Bounds on the magnetization curve of the spin-1/2 Heisenberg antiferromagnet on the diamond-decorated face-centred cubic lattice, J = (1/8, 1)

Spins 1/2 sit on the infinite face-centred cubic lattice with every bond replaced by a bonded pair of sites, each joined to both its ends. Its 3D cell has 13 sites (A, B1 to B12), and B1(0,−1,0) is B1 shifted by (0,−1,0) cells. Each cell's 30 bonds form two symmetry classes:
class 1, J₁ = 1/8: A–B1, A–B1(0,−1,0), A–B2, A–B2(0,1,1), A–B3, A–B3(1,0,1), A–B4, A–B4(1,−1,0), A–B5, A–B5(0,0,−1), A–B6, A–B6(1,−1,0), A–B7, A–B7(−1,0,0), A–B8, A–B8(0,1,1), A–B9, A–B9(−1,0,0), A–B10, A–B10(0,0,−1), A–B11, A–B11(1,0,1), A–B12, A–B12(0,−1,0) (making a connected net)
class 2, J₂ = 1: B1–B12, B2–B8, B3–B11, B4–B6, B5–B10, B7–B9 (making dimers)
H = Σ J Sᵢ·Sⱼ − h Σ Sᶻᵢ counts each bond once, with ħ = 1. Bound the ground-state energy per site e at every h ≥ 0, and the field h* at which all spins become polarized.

Decimal bounds and ranges are rounded outwards (lower ends down, upper ends up), the cone's coefficient of sin²θ up and its highest h down. Nonzero gaps and the trial energy's size come from the rounded bounds.

Let c₁, c₂ be the mean of ⟨S·S⟩ over each class, and m that of ⟨Sᶻ⟩, which by site letter is m = (1/13)m(A) + (12/13)m(B). Then e = (3/13)c₁ + (6/13)c₂ − hm. A piece with total spin T has Tᶻ ≤ T, so any rising line under its levels, plotted against T, is an operator inequality in Tᶻ. Averaged over the piece's symmetry copies, it holds for these means in any state. S₁, S₂, … are a piece's spins as listed, and a sum of spins shares its letter with its quantum number.

The bond A–B1 has levels −3/4, 1/4 at T = 0, 1, so c₁ ≥ max[−3/4, m(A) + m(B) − 3/4].
The bond B1–B12 likewise gives c₂ ≥ max[−3/4, 2m(B) − 3/4].
(a) On the triangle {A, B1, B12}, T = S₁+S₂+S₃ gives S₁·S₂ + S₁·S₃ + S₂·S₃ = (1/2)T(T+1) − 9/8. Its lowest level for each T is −3/4, 3/4 at T = 1/2, 3/2, and Tᶻ averages to m(A) + 2m(B). So
  2c₁ + c₂ ≥ max[−3/4, (3/2)m(A) + 3m(B) − 3/2].

Minimizing e under these, with c₁ ≤ 1/4, c₂ ≤ 1/4, |m(A)| ≤ 1/2 and |m(B)| ≤ 1/2, gives a broken line:
h | optimal c₁, c₂ | optimal m(A), m(B) | e ≥
0 to 9/10 | 0, −3/4 | 1/2, 0 | −9/26 − (1/26)h
9/10 to 9/4 | −1/2, 1/4 | −1/2, 1/2 | −(11/26)h
above 9/4 | 1/4, 1/4 | 1/2, 1/2 | 9/52 − (1/2)h
As e is concave in h, and its slope is at least −1/2, only the corners need proof, each by a positive combination of the inequalities:
  h = 0: e = (9/26)c₂ + (3/26)(2c₁ + c₂) ≥ −27/104 − 9/104 = −9/26
  h = 9/10: e = (9/26)(c₂ − 2m(B)) + (9/130)(2c₁ + c₂) + (3/130)(4c₁ + 2c₂ − 3m(A) − 6m(B)) ≥ −27/104 − 27/520 − 9/130 = −99/260
  h = 9/4: e = (27/26)(−m(B)) + (9/26)(c₂ − 2m(B)) + (3/52)(4c₁ + 2c₂ − 3m(A) − 6m(B)) ≥ −27/52 − 27/104 − 9/52 = −99/104

Trial states give upper bounds. In the cone state the spins have azimuth 0° at A, 255° at B1, 60° at B2, 255° at B3, 105° at B4, 270° at B5, 270° at B6, 90° at B7, 225° at B8, 255° at B9, 105° at B10, 90° at B11, 90° at B12, advancing by 345°, 0° and 30° per cell along the axes, and one polar angle θ. So e ≤ −0.1187 sin²θ + (9/52) cos²θ − (1/2)h cos θ, which is least at cos θ ≈ 0.8568 h, up to 1.
State 1 has each class-2 bond at its lowest level with T = Tᶻ = 0, and the other spins up: c₁ = 0, c₂ = −3/4 and m = 1/26, so e ≤ −9/26 − (1/26)h.
State 2 has all spins up: c₁ = 1/4, c₂ = 1/4 and m = 1/2, so e ≤ 9/52 − (1/2)h.

The pieces are added one at a time below. Gaps are relative to 0.346, the size of the trial energy at h = 0. The last column is what the inequalities allow once e is at most the trial energy, before that is rounded.
h | e ≥ from bonds | with (a) | e ≤ | gap | m over its saturated value
0 | −0.520 | −0.347 | −0.346 (state 1) | 0% (both are −9/26) | ≤ 0.08
0.5 | −0.520 | −0.366 | −0.365 (state 1) | 0% (both are −19/52) | 1/13
1 | −0.520 | −0.424 | −0.384 (state 1) | 12% | 0.07 to 0.91
1.5 | −0.693 | −0.635 | −0.576 (state 2) | 17% | 0.65 to 1.00
2 | −0.904 | −0.847 | −0.826 (state 2) | 6.1% | 0.81 to 1.00

For 0 < h < 9/10 the lower bound meets state 1, which proves a magnetization plateau at m = 1/26, or 1/13 of saturation. Above h = 9/4 the lower bound equals the polarized state's energy, so h* ≤ 9/4. The cone is lower than that state up to h = 1.167. Small tilts εu, with u = 9, −1, −1, −1, −1, −1, −1, −1, −1, −1, −1, −1, −1 on A, B1, B2, B3, B4, B5, B6, B7, B8, B9, B10, B11, B12, do better. As Σ(uᵢ − uⱼ)² is 2400 and 0 by class, they change a cell's energy by ε²/2 times hΣSᵢuᵢ² − ΣJSᵢSⱼ(uᵢ − uⱼ)² = (93/2)h − 75, which is negative for h < 50/31. So 1.612 ≤ h* ≤ 2.250.